A lower bound from an effective Hamiltonian: 6 electrons in 6 orbitals of FeCl(CO)₂⁻

FeCl(CO)₂⁻, trigonal planar at the metal. It lies in the yz plane. We keep 6 electrons in 6 localized ROHF/def2-SVP orbitals of the triplet, and freeze the other 66. Filled in the mean field: 1 = dxz(Fe), 2 = dxy(Fe). Half filled: 3 = px(C3) + px(C5), 4 = d(Fe). Empty: 5 = px(C3) − px(C5), 6 = dyz(Fe).
H = Σ h_pq E_pq + ½ Σ (pq|rs) (E_pq E_rs − δ_qr E_ps), where E_pq = a†_p↑ a_q↑ + a†_p↓ a_q↓. It is defined by these rounded integrals, in millihartree, with h_pq = h_qp and (pq|rs) = (qp|rs) = (rs|pq). Any others are small, and are set to zero.
h11 = −3588, h22 = −3387, h33 = −1484, h44 = −3544, h55 = −1383, h66 = −3512, h13 = −358, h25 = 654
(11|11) = 842, (11|22) = 726, (11|33) = 308, (11|44) = 787, (11|55) = 312, (11|66) = 792, (22|22) = 731, (22|33) = 308, (22|44) = 729, (22|55) = 322, (22|66) = 738, (33|33) = 278, (33|44) = 305, (33|55) = 300, (33|66) = 304, (44|44) = 817, (44|55) = 308, (44|66) = 767, (55|55) = 359, (55|66) = 318, (66|66) = 874
(12|12) = 30, (13|13) = 24, (14|14) = 22, (15|15) = 7, (16|16) = 32, (23|23) = 21, (24|24) = 22, (25|25) = 63, (26|26) = 29, (34|34) = 9, (35|35) = 109, (36|36) = 3, (45|45) = 3, (46|46) = 34, (56|56) = 5
(11|13) = 103, (11|25) = −161, (22|13) = 80, (22|25) = −158, (33|25) = −3, (44|13) = 94, (44|25) = −163, (55|13) = −3, (55|25) = 5, (66|13) = 96, (66|25) = −164
(12|15) = −8, (12|35) = −12, (12|46) = −15, (13|25) = −33, (14|26) = 7, (14|34) = 3, (14|56) = −3, (15|23) = −10, (15|35) = −20, (15|46) = 5, (16|24) = 10, (16|36) = 7, (16|45) = −3, (23|35) = 39, (24|36) = 3, (24|45) = −7, (26|56) = −10, (35|46) = 3

The aim is a lower bound on the lowest triplet level of one symmetry from a small matrix. The search is for the few configurations that have to be treated exactly. The exact low levels and their states were computed first, by diagonalization. No proof relies on them, but they were used to pose the problem, and help to choose the symmetry, where to start, which bounds to try or keep and when to stop. A ket such as |u2ud0u⟩ is the normalized, spin-adapted configuration with those occupations n1, n2, …, where u and d are single electrons that raise and lower the running spin by ½ (Condon–Shortley phases, creators in orbital order). Numbers are shown rounded, so 0.00 need not be exactly zero, and bounds are rounded outwards. Any number whose inputs aren't all shown comes from unrounded values, and a list of the lowest or largest may stop within a tie.

Setting up
Every term of H conserves the parity of n4 + n6 and of n2 + n4 + n5. E₁ ≤ E₂ ≤ … are the levels of H on the 51 triplet configurations of 6 electrons with n4 + n6 even and n2 + n4 + n5 odd.
Measure energies from ⟨u2du0u|H|u2du0u⟩ = −10051. The mean field of |u2du0u⟩, F_pq = h_pq + Σ_r n_r [(pq|rr) − ½(pr|rq)], has F11 = 103, F22 = −206, F33 = 149, F44 = 127, F55 = 374, F66 = 200.5 and F13 = 38.5, with the rest at most 2 in size.
The lowest diagonal energies:
  ⟨u2ud0u|H|u2ud0u⟩ = −2(13|13) + (14|14) − ⅓(16|16) + (34|34) − ⅓(36|36) + ⅔(46|46) = −2·24 + 22 − ⅓·32 + 9 − ⅓·3 + ⅔·34 = −6
  |u2du0u⟩ at 0
  ⟨u2uu0d|H|u2uu0d⟩ = −2(13|13) − ½(14|14) + (5/6)(16|16) − ½(34|34) + (5/6)(36|36) + (4/3)(46|46) = −2·24 − ½·22 + (5/6)·32 − ½·9 + (5/6)·3 + (4/3)·34 = 11
  |2uu200⟩ at 17, |u202u0⟩ at 111, |0uu202⟩ at 135

Round 1
Gershgorin's theorem, with positive weights w, comes from a square (w_g c_f ± w_f c_g)² in the amplitudes of each two coupled configurations. Outside a chosen model space, it puts H above the diagonal matrix G_f = H_ff − R_f/w_f, with R_f = Σ |H_fg| w_g over the others outside. If the model space has m configurations, then by min-max level m + 1 is at least the lowest row G_f.
Take |u2du0u⟩ as the model space. To reach a target t, start at w = 1 and keep raising each weight to the first whole number above R_f/(H_ff − t).
Take the target t = 0.2 H_ff − 230, the best for the fold below of ten that were tried, each raised by bisection as far as limited weights allow. 14 rows fall short, the worst needing 538/368 = 1.5 for |2u0udu⟩, 525/376 = 1.4 for |220u0u⟩ and 852/452 = 1.9 for |uududu⟩. The weights settle at 27 for |220u0u⟩; 26 for |2u0udu⟩; 25 for |uududu⟩; 18 for |2u0duu⟩; 17 for |022u0u⟩; 16 for |u2ud0u⟩ and |uudduu⟩; 2 to 15 for 42 more; 1 elsewhere. For example:
  |220u0u⟩: 182 − (173.5·26 to |2u0udu⟩ + 86·18 to |2u0duu⟩ + 3858 to 15 others)/27 = −185
Let i and j run over a model space, and on the span of the other configurations let H be at least a diagonal matrix with entries b_f > e. Completing the square in their amplitudes folds them into the effective Hamiltonian M_ij = H_ij − Σ_f H_if H_fj/(b_f − e) (Löwdin's partitioning). As H − e has no more negative eigenvalues than M − e, and M falls as e rises, level k is at least the lesser of e and M's k-th eigenvalue.
Fold into |u2du0u⟩, with b_f = 0.2 H_ff − 230 and e = −286. This e is a round value near the best one, which was found numerically. The largest terms:
  |220u0u⟩: coupling 127; H_ff = 182, b_f − e = 92
  |2u0udu⟩: coupling 47; H_ff = 173, b_f − e = 91
  |uduudu⟩: coupling 39; H_ff = 411.5, b_f − e = 138
  |u0du2u⟩: coupling 63; H_ff = 1088, b_f − e = 274
Then:
  M11 = 0 − 127²/92 − 47²/91 − 63²/274 − … = −289.51
So E₁ ≥ −289.6.
A configuration with the coupling v to M's eigenvector costs the bound v²/(b_f − e), against a second-order estimate of v²/(H_ff − e). Moving it into the model space should save about the difference, but moving in a low configuration may instead raise every b_f.
Candidates:
  |220u0u⟩: H_ff = 182, v = 127.3, cost 175, estimate 35
  |2u0udu⟩: H_ff = 173, v = 47, cost 24, estimate 4.8
Moving in each one, with a new scan of the targets for each:
  |220u0u⟩, with t = −160: E₁ ≥ −238
  |2u0udu⟩, with t = −160: E₁ ≥ −292

Round 2
Take |u2du0u⟩ and |220u0u⟩ as the model space.
Take the target t = −160. 11 rows fall short, the worst needing 279/154 = 1.8 for |u2ud0u⟩, 292/171 = 1.7 for |u2uu0d⟩ and 817/437 = 1.9 for |uududu⟩. The weights settle at 8 for |u2ud0u⟩ and |uududu⟩; 7 for |u2uu0d⟩; 6 for |2uu200⟩ and |022u0u⟩; 2 to 5 for 38 more; 1 elsewhere. For example:
  |u2ud0u⟩: −6 − (25·8 to |uududu⟩ + 63·3 to |u0ud2u⟩ + 816 to 23 others)/8 = −157
Fold into |u2du0u⟩ and |220u0u⟩, with b_f = G_f and e = −238. The largest terms:
  |2u0udu⟩: couplings 47, 174; H_ff = 173, b_f − e = 115
  |2u0duu⟩: couplings 27, 86; H_ff = 168.5, b_f − e = 99
  |200u2u⟩: couplings 0, 63; H_ff = 569, b_f − e = 215
  |uududu⟩: couplings −33, −34.5; H_ff = 277, b_f − e = 107
  |uduudu⟩: couplings 39, −37; H_ff = 411.5, b_f − e = 88
Then:
  M11 = 0 − 47²/115 − 39²/88 − 63²/296 − … = −107.8
  M22 = 182 − 174²/115 − 86²/99 − 63²/215 − … = −217.9
  M12 = 127.3 − 47·174/115 − 27·86/99 + 39·37/88 + … = 51.1
M's lower triangle:
  |u2du0u⟩: −107.8
  |220u0u⟩: 51.1, −217.86
Its eigenvalues are −237.9 and −87.7. So E₁ ≥ −238.
The eigenvector for E₁ is (−0.37, 0.93). Candidates:
  |2u0udu⟩: H_ff = 173, v = 144.4, cost 181, estimate 51
  |2u0duu⟩: H_ff = 168.5, v = 70, cost 49, estimate 12
  |u2uu0d⟩: H_ff = 11, v = −16.2, cost 2.7, estimate 1.05
  |u2ud0u⟩: H_ff = −6, v = −13.3, cost 2.2, estimate 0.76
  |uduudu⟩: H_ff = 411.5, v = −49, cost 27, estimate 3.7
Moving in each pair, with a new scan of the targets for each:
  |2u0udu⟩ and |2u0duu⟩, with t = 0.2 H_ff − 160: E₁ ≥ −203
  |2u0udu⟩ and |u2uu0d⟩, with t = 0.2 H_ff − 160: E₁ ≥ −203
  |2u0udu⟩ and |u2ud0u⟩, with t = −120: E₁ ≥ −198
  |2u0udu⟩ and |uduudu⟩, with t = 0.2 H_ff − 150: E₁ ≥ −189
  |2u0duu⟩ and |u2uu0d⟩, with t = −140: E₁ ≥ −206
  |2u0duu⟩ and |u2ud0u⟩, with t = −130: E₁ ≥ −204
  |2u0duu⟩ and |uduudu⟩, with t = −140: E₁ ≥ −195
  |u2uu0d⟩ and |u2ud0u⟩, with t = −120: E₁ ≥ −213
  |u2uu0d⟩ and |uduudu⟩, with t = −140: E₁ ≥ −213
  |u2ud0u⟩ and |uduudu⟩, with t = −130: E₁ ≥ −199

Round 3
Take |u2du0u⟩, |220u0u⟩, |2u0udu⟩ and |uduudu⟩ as the model space.
Take the target t = 0.2 H_ff − 150. 17 rows fall short, the worst needing 263/145 = 1.8 for |u2ud0u⟩, 285/159 = 1.8 for |u2uu0d⟩ and 751/372 = 2.0 for |uududu⟩. The weights settle at 25 for |u2ud0u⟩; 24 for |uududu⟩; 22 for |u2uu0d⟩; 19 for |2uu200⟩ and |022u0u⟩; 17 for |uudduu⟩; 2 to 13 for 41 more. For example:
  |u2ud0u⟩: −6 − (36·17 to |uudduu⟩ + 25·24 to |uududu⟩ + 2364 to 21 others)/25 = −149
Fold into |u2du0u⟩, |220u0u⟩, |2u0udu⟩ and |uduudu⟩, with b_f = 0.2 H_ff − 150 and e = −189. The largest terms:
  |2u0duu⟩: couplings 27, 86, 51, 11; H_ff = 168.5, b_f − e = 73
  |202u0u⟩: couplings 0, 21, −48, 12; H_ff = 198, b_f − e = 79
  |200u2u⟩: couplings 0, 63, −39, −7.8; H_ff = 569, b_f − e = 153
  |uududu⟩: couplings −33, −34.5, −31, 36; H_ff = 277, b_f − e = 94
  |ududuu⟩: couplings 30, −21.5, 11, 83; H_ff = 326.5, b_f − e = 104
  |u0du2u⟩: couplings 63, 0, 48, 59; H_ff = 1088, b_f − e = 257
Then:
  M11 = 0 − 63²/257 − 24²/41 − 33²/94 − … = −94.7
  M22 = 182 − 86²/73 − 63²/153 − 34.5²/94 − … = 17.3
  M33 = 172.8 − 51²/73 − 48²/79 − 31²/94 − … = 60.3
  M44 = 411.5 − 83²/104 − 66²/255 − 59²/257 − … = 261.7
  M13 = 46.8 − 27·51/73 − 63·48/257 − 33·31/94 + … = −7.7
M's lower triangle:
  |u2du0u⟩: −94.7
  |220u0u⟩: 103.1, 17.3
  |2u0udu⟩: −7.7, 138.5, 60.3
  |uduudu⟩: 12.6, −17.1, −7.0, 261.7
Its eigenvalues are −187.1, −23.9, 190.5 and 265.0. So E₁ ≥ −189.

A trial state for E₁
Let ψ be the normalized lowest state in a trial space of selected configurations, with the mean μ (an upper bound), the residual r = (H − μ)ψ and the variance σ² = |r|². Select |u2du0u⟩, |220u0u⟩, |2u0udu⟩ and |uduudu⟩. Then μ = −80.5 and σ² = 12100. Here ψ = 0.79|u2du0u⟩ − 0.55|220u0u⟩ + 0.24|2u0udu⟩ − 0.11|uduudu⟩.

Result
So E₁ lies in [−189, −80.5], a window of 108.5. Diagonalization gives E₁ = −114.2 and E₂ = −28 (computed).

A second case: some out-of-plane π and unpaired electrons of FeCl(CO)₂⁻ with its C5–O6 bond stretched to 1.60 Å

FeCl(CO)₂⁻, trigonal planar at the metal, with its C5–O6 bond stretched from 1.15 to 1.60 Å. It lies in the xy plane. Bond lengths in Å: C3–O4 1.15. We keep 8 electrons in 6 localized ROHF/def2-SVP orbitals of the triplet, and freeze the other 64. Filled in the mean field: 1 = πz(C3–O4), 2 = pz(O6), 3 = pz(Cl). Half filled: 4 = dz²(Fe), 5 = pz(C5). Empty: 6 = πz*(C3–O4).
Now H has these integrals:
h11 = −1944, h22 = −1824, h33 = −1615, h44 = −1748, h55 = −1623, h66 = −1555, h12 = −1, h13 = −3, h16 = 12, h23 = −2, h25 = −3, h35 = −12, h36 = −6, h56 = −4
(11|11) = 651, (11|22) = 101, (11|33) = 123, (11|44) = 194, (11|55) = 136, (11|66) = 495, (22|22) = 687, (22|33) = 110, (22|44) = 158, (22|55) = 335, (22|66) = 119, (33|33) = 513, (33|44) = 230, (33|55) = 152, (33|66) = 149, (44|44) = 827, (44|55) = 281, (44|66) = 299, (55|55) = 483, (55|66) = 174, (66|66) = 533
(16|16) = 125, (25|25) = 58, (35|35) = 2, (45|45) = 3, (46|46) = 2, (56|56) = 7
(11|13) = −3, (11|15) = −17, (11|16) = −114, (11|25) = 9, (11|35) = 3, (11|36) = 10, (11|56) = 32, (22|15) = 3, (22|16) = 8, (22|25) = −116, (22|26) = 11, (22|35) = 6, (22|56) = −24, (33|15) = 2, (33|16) = 13, (33|25) = 11, (33|35) = −18, (33|36) = −13, (44|15) = 4, (44|16) = 43, (44|25) = 30, (44|26) = −4, (44|35) = 4, (44|56) = −6, (55|15) = 4, (55|16) = 16, (55|23) = 2, (55|25) = 49, (55|26) = −7, (55|35) = 10, (55|56) = −36, (66|15) = −2, (66|16) = 25, (66|25) = 14, (66|35) = 4, (66|36) = 11, (66|56) = 30
(13|16) = 3, (15|16) = 12, (16|25) = 2, (25|26) = −6, (25|56) = −4

The aim is a lower bound on the lowest triplet level of one symmetry from a small matrix. The search is for the few configurations that have to be treated exactly. Again the exact levels and states were used to pose the problem, and help to choose the symmetry, where to start, which bounds to try or keep and when to stop.

Setting up
Every term of H conserves the parity of n4. E₁ ≤ E₂ ≤ … are the levels of H on the 50 triplet configurations of 8 electrons with n4 odd.
Measure energies from ⟨222uu0|H|222uu0⟩ = −8322. The mean field of |222uu0⟩ has F11 = −515, F22 = −251, F33 = −255, F44 = 109, F55 = 84, F66 = 314.5, F25 = −24.5 and F56 = −18, with the rest at most 6 in size.
The lowest diagonal energies:
  |222uu0⟩ at 0
  ⟨2u2u20|H|2u2u20⟩ = F55 − F22 + ½(55|55) − (22|55) + ½(25|25) + ½(45|45) = 84 + 251 + ½·483 − 335 + ½·58 + ½·3 = 272 (pz(O6) → pz(C5))
  ⟨222u0u|H|222u0u⟩ = F66 − F55 + ½(55|55) − (55|66) + ½(45|45) − ½(46|46) + ½(56|56) = 314.5 − 84 + ½·483 − 174 + ½·3 − ½·2 + ½·7 = 302 (pz(C5) → πz*)
  ⟨u22udu|H|u22udu⟩ = F66 − F11 − (11|66) + (1/6)(16|16) + 1.5(45|45) − ⅓(46|46) + (1/6)(56|56) = 314.5 + 515 − 495 + (1/6)·125 + 1.5·3 − ⅓·2 + (1/6)·7 = 360.3 (πz → πz*)

Round 1
Take |222uu0⟩ as the model space.
Take the target t = 0.9 H_ff − 260, the best for the fold below of ten that were tried, each raised by bisection as far as limited weights allow. 10 rows fall short, the worst needing 422/311 = 1.4 for |u22uud⟩, 538/402 = 1.3 for |0u2u22⟩ and 517/416 = 1.2 for |02uu22⟩. The weights settle at 17 for |u22uud⟩; 15 for |uu2u2d⟩, |022uu2⟩ and |0u2u22⟩; 13 for |u22duu⟩; 12 for |ud2u2u⟩; 11 for |u22udu⟩; 2 to 10 for 30 more; 1 elsewhere. For example:
  |u22uud⟩: 508.7 − (159·15 to |022uu2⟩ + 100·13 to |u22duu⟩ + 1542 to 16 others)/17 = 201
Fold into |222uu0⟩, with b_f = 0.9 H_ff − 260 and e = −20. This e is a round value near the best one, which was found numerically. The largest terms:
  |2u2udu⟩: coupling 4.9; H_ff = 509.5, b_f − e = 219
  |2u2duu⟩: coupling 2.8; H_ff = 444.5, b_f − e = 160
  |022u2u⟩: coupling −12; H_ff = 1355, b_f − e = 979.5
  |022uu2⟩: coupling 125; H_ff = 1113, b_f − e = 762
Then:
  M11 = 0 − 125²/762 − 12²/979.5 − 4.9²/219 − … = −21.0
So E₁ ≥ −21.
Candidates:
  |2u2udu⟩: H_ff = 509.5, v = 4.9, cost 0.11, estimate 0.045
  |u22udu⟩: H_ff = 360, v = −0.41, cost 0.002, estimate 0.000
  |u22duu⟩: H_ff = 395, v = −0.71, cost 0.004, estimate 0.001
  |022u2u⟩: H_ff = 1355, v = −12, cost 0.15, estimate 0.10
  |022uu2⟩: H_ff = 1113, v = 125, cost 21, estimate 14
Moving in each pair, with a new scan of the targets for each, but keeping equal weights where they do nearly as well:
  |2u2udu⟩ and |u22udu⟩, with equal weights: E₁ ≥ −20.99
  |2u2udu⟩ and |u22duu⟩, with equal weights: E₁ ≥ −20.38
  |2u2udu⟩ and |022u2u⟩, with equal weights: E₁ ≥ −20.92
  |2u2udu⟩ and |022uu2⟩, with t = 200: E₁ ≥ −16.47
  |u22udu⟩ and |u22duu⟩, with equal weights: E₁ ≥ −19.34
  |u22udu⟩ and |022u2u⟩, with equal weights: E₁ ≥ −19.83
  |u22udu⟩ and |022uu2⟩, with equal weights: E₁ ≥ −16.30
  |u22duu⟩ and |022u2u⟩, with equal weights: E₁ ≥ −19.30
  |u22duu⟩ and |022uu2⟩, with equal weights: E₁ ≥ −15.85
  |022u2u⟩ and |022uu2⟩, with t = 0.5 H_ff + 40: E₁ ≥ −16.47

Round 2
Take |222uu0⟩, |u22duu⟩ and |022uu2⟩ as the model space. Equal weights give:
  |2u2u20⟩: 272 − (125 to |0u2u22⟩ + 21 to |2u2uud⟩ + 14 to |202u2u⟩ + 49 to 14 others) = 63
  |222u0u⟩: 302 − (58 to |202u2u⟩ + 43 to |2u2udu⟩ + 25 to |2u2duu⟩ + 54 to 12 others) = 122
The other 45 rows are at least 146. So E₄ ≥ 63.
Fold into |222uu0⟩, |u22duu⟩ and |022uu2⟩, with b_f = G_f and e = −15.85. The largest terms:
  |222u0u⟩: couplings 0, 3.5, −12; H_ff = 302, b_f − e = 138
  |u22uud⟩: couplings −1.2, 100, 159; H_ff = 509, b_f − e = 362
  |u22udu⟩: couplings −0.41, 33, 56; H_ff = 360, b_f − e = 188
  |u22u02⟩: couplings 0, −8.5, −10; H_ff = 766, b_f − e = 597
  |022u2u⟩: couplings −12, −11, 58; H_ff = 1355, b_f − e = 1203
Then:
  M11 = 0 − 4.9²/163 − 12²/1203 − 6²/761 − … = −0.42
  M22 = 395 − 100²/362 − 33²/188 − 8.5²/422 − … = 360.72
  M33 = 1113 − 159²/362 − 56²/188 − 58²/1203 − … = 1021.84
  M23 = 97.58 − 100·159/362 − 33·56/188 + 11·58/1203 + … = 44.30
  M13 = 125 + 12·58/1203 + 1.2·159/362 + 0.41·56/188 + … = 126.15
M's lower triangle:
  |222uu0⟩: −0.42
  |u22duu⟩: −0.45, 360.72
  |022uu2⟩: 126.15, 44.30, 1021.84
Its eigenvalues are −15.85, 357.97 and 1040.02. So E₁ ≥ −15.85.
The eigenvector for E₁ is (0.99, 0.02, −0.12). Candidates:
  |222u0u⟩: H_ff = 302, v = 1.5, cost 0.017, estimate 0.007
  |2u2u20⟩: H_ff = 272, v = 0.02, cost 0.000, estimate 0.000
  |2u2udu⟩: H_ff = 509.5, v = 4.86, cost 0.15, estimate 0.045
  |u22uud⟩: H_ff = 509, v = −18.9, cost 0.99, estimate 0.68
  |u22udu⟩: H_ff = 360, v = −6.7, cost 0.24, estimate 0.12
Moving in each pair, with a new scan of the targets for each, but keeping equal weights where they do nearly as well:
  |222u0u⟩ and |2u2u20⟩, with equal weights: E₁ ≥ −15.78
  |222u0u⟩ and |2u2udu⟩, with equal weights: E₁ ≥ −15.73
  |222u0u⟩ and |u22uud⟩, with t = 230: E₁ ≥ −15.34
  |222u0u⟩ and |u22udu⟩, with equal weights: E₁ ≥ −15.50
  |2u2u20⟩ and |2u2udu⟩, with equal weights: E₁ ≥ −15.74
  |2u2u20⟩ and |u22uud⟩, with t = 240: E₁ ≥ −15.36
  |2u2u20⟩ and |u22udu⟩, with equal weights: E₁ ≥ −15.54
  |2u2udu⟩ and |u22uud⟩, with equal weights: E₁ ≥ −15.32
  |2u2udu⟩ and |u22udu⟩, with equal weights: E₁ ≥ −15.45
  |u22uud⟩ and |u22udu⟩, with equal weights: E₁ ≥ −15.40

Round 3
Take |222uu0⟩, |u22duu⟩, |022uu2⟩, |2u2udu⟩ and |u22uud⟩ as the model space. Equal weights give:
  |2u2u20⟩: 272 − (125 to |0u2u22⟩ + 20.8 to |2u2uud⟩ + 14 to |202u2u⟩ + 39.5 to 12 others) = 72.7
  |222u0u⟩: 302 − (58 to |202u2u⟩ + 25 to |2u2duu⟩ + 9 to |22uu02⟩ + 45 to 11 others) = 165
The other 43 rows are at least 194. So E₆ ≥ 72.
Fold into |222uu0⟩, |u22duu⟩, |022uu2⟩, |2u2udu⟩ and |u22uud⟩, with b_f = G_f and e = −15.32. The largest terms:
  |222u0u⟩: couplings 0, 3.5, −12, 43, 0; H_ff = 302, b_f − e = 180
  |2u2duu⟩: couplings 2.8, 1, 0, 47, 0; H_ff = 444.5, b_f − e = 283
  |202u2u⟩: couplings 6, 0, 0, −159, 0; H_ff = 1150, b_f − e = 920
  |u22u20⟩: couplings 1, 8.5, 0, 0, −65; H_ff = 706, b_f − e = 486
  |u22udu⟩: couplings −0.41, 33, 56, 1, 53; H_ff = 360, b_f − e = 242
  |022u2u⟩: couplings −12, −11, 58, 0, 0; H_ff = 1355, b_f − e = 1202
Then:
  M11 = 0 − 12²/1202 − 6²/920 − 2.8²/283 − … = −0.26
  M22 = 395 − 33²/242 − 8.5²/486 − 8.5²/601 − … = 389.88
  M33 = 1113 − 56²/242 − 58²/1202 − 12²/180 − … = 1095.90
  M44 = 509.50 − 159²/920 − 43²/180 − 47²/283 − … = 461.28
  M35 = 159.35 − 56·53/242 + 3.5·6/275 − 10·2.3/601 + … = 146.95
M's lower triangle:
  |222uu0⟩: −0.256
  |u22duu⟩: −0.79, 389.88
  |022uu2⟩: 125.61, 90.58, 1095.90
  |2u2udu⟩: 5.49, −1.27, 2.48, 461.277
  |u22uud⟩: −0.91, 94.24, 146.95, −0.55, 487.95
Its eigenvalues are −15.31, 332.67, 461.205, 498.11 and 1158.08. So E₁ ≥ −15.32.

A trial state for E₁
Select |222uu0⟩, |u22duu⟩, |022uu2⟩, |2u2udu⟩ and |u22uud⟩. Then μ = −14.78 and σ² = 459. Here ψ = 0.99|222uu0⟩ − 0.12|022uu2⟩ + 0.03|u22uud⟩ + 0.02|u22duu⟩ − 0.01|2u2udu⟩.
The largest |r| are 19 on |022u2u⟩, 7.4 on |202u2u⟩ and 4.5 on |u22udu⟩. Add all above 5, which takes the trial space from five to seven configurations. Then μ = −15.095 and σ² = 58.6.

Result
So E₁ lies in [−15.32, −15.09], a window of 0.23. Diagonalization gives E₁ = −15.2142 and E₂ = 254 (computed).